Dicke model of 5 + 10 qubits with a direct dipole coupling

Qubits with Pauli matrices X, Y, Z form groups of N = 5 and 10, and Σₛ sums over group s. They couple to an untruncated mode through q = a + a† and yₛ = ΣₛXᵢ/√Nₛ. In units of a's quantum,
H = a†a + 0.25Σ₁Zᵢ + Σ₂Zᵢ + 0.5qy₁ + 0.5qy₂ − 0.1y₂².
Enclose the ground energy E over all spin sectors, and ⟨q²⟩.

Bounds are rounded outwards (lower ones down, upper ones up), and product states' energies are rounded up. Gaps come from the printed numbers.

With |A|² = A†A, a†a = |a − a†|²/4 + q²/4 − 1/2, so the commuting coordinates x = (q, y₁, y₂) have the potential xᵀKx/4, with K = [1, 1, 1; 1, 0, 0; 1, 0, −0.4]. The qubits' splittings are Δ = 0.5, 2. If each group were an oscillator (Holstein–Primakoff), the squared frequencies would be the eigenvalues of diag(1, 0.5, 2)(K + diag(0, 0.5, 2)), so z³ − 4.45z² + 1.75z + 1.3 = 0 and z ≈ −0.369, 0.900, 3.92. A negative root means that ⟨X⟩ = 0 is unstable at large N, so there is no estimate. A product state with ⟨X⟩ = 0.964, 0.599, and each mode in its best Gaussian state, gives E ≤ −12.8629. Ritz's method on 2046 permutation-symmetric states about ⟨X⟩ = 0 gives E ≤ −12.9296, a gain of C ≈ 0.0667.

From below, subtract |A|²/4 for one operator A on each mode and each qubit, as if the ground state were a Gaussian in x.
For a: A = (a − a†) + 0.87q + 1.24y₁ + 0.44y₂. Its commutator leaves (0.87 − 1)/2 = −0.065.
For a qubit of group 1: A = −icY + 1.37(X − y₁/√5) + (0.19q + 0.43y₁ − 0.06y₂)/√5. Its own X has the weight 1.37 + (0.43 − 1.37)/5 = 1.182, so c = 0.5/1.182 ≈ 0.42301 makes the commutator supply 0.25Z. In the sum over the group, Σ(X − y/√N)² = N − y² and its cross terms cancel, so the group costs 5(c² + 1.37²)/4 ≤ 2.5698.
For a qubit of group 2: A = −icY + 1.6(X − y₂/√10) + (0.45q − 0.37y₁ + 1.4y₂)/√10. Its own X has the weight 1.6 + (1.4 − 1.6)/10 = 1.58, so c = 2/1.58 ≈ 1.26582, and the cost is 10(c² + 1.6²)/4 ≤ 10.4058.
Let W's rows be the linear forms in x that end each A. What is left of K is
K + diag(0, 1.37², 1.6²) − WᵀW = [0.0045, 0.006, −0.0014; 0.006, 0.0175, −0.0018; −0.0014, −0.0018, 0.0028].
That is positive semidefinite, with the nonzero pivots 0.0045, 0.0095, 0.0024, so E ≥ −0.065 − 2.5698 − 10.4058 = −13.0406.

With more digits, and with parts of W left out:
restriction | lower bound | gap/C | time
no x in the mode's A (adiabatic) | −13.366 | 6.5 | 20 ms
W diagonal | −14.169 | 19 | 10 ms
no q in the qubits' A | −13.155 | 3.4 | 20 ms
no y in the mode's A | −13.351 | 6.3 | 20 ms
no restriction | −13.0219 | 1.4 | 10 ms

Re-optimized squares give H + 0.05q² ≥ −12.3653 and H − 0.05q² ≥ −14.1882. Subtracting E ≤ −12.9296 and dividing shows 11.286 ≤ ⟨q²⟩ ≤ 25.172 in the ground state, where a's vacuum has 1.

With one thing changed, and C taken afresh in each row:
change | product state's ⟨X⟩ | its energy | oscillator estimate | E | gap/C
mode–qubit couplings × 0.25 | 0, 0 | −11.350000 | −11.373124 | [−11.372218, −11.372192] | 0.0012
× 0.5 | 0, 0 | −11.35000 | −11.44273 | [−11.43767, −11.43679] | 0.010
× 0.75 | 0.801, 0.275 | −11.526 | unstable | [−11.717, −11.671] | 0.32
× 1.5 | 0.995, 0.89 | −19.781 | unstable | [−19.896, −19.806] | 3.6
× 2 | 0.999, 0.962 | −31.554 | unstable | [−31.638, −31.565] | 6.6
each N × 4 | 0.964, 0.606 | −51.260 | unstable | [−51.410, −51.324] | 1.3
each N × 20 | 0.964, 0.608 | −256.051 | unstable | [−256.199, −256.114] | 1.3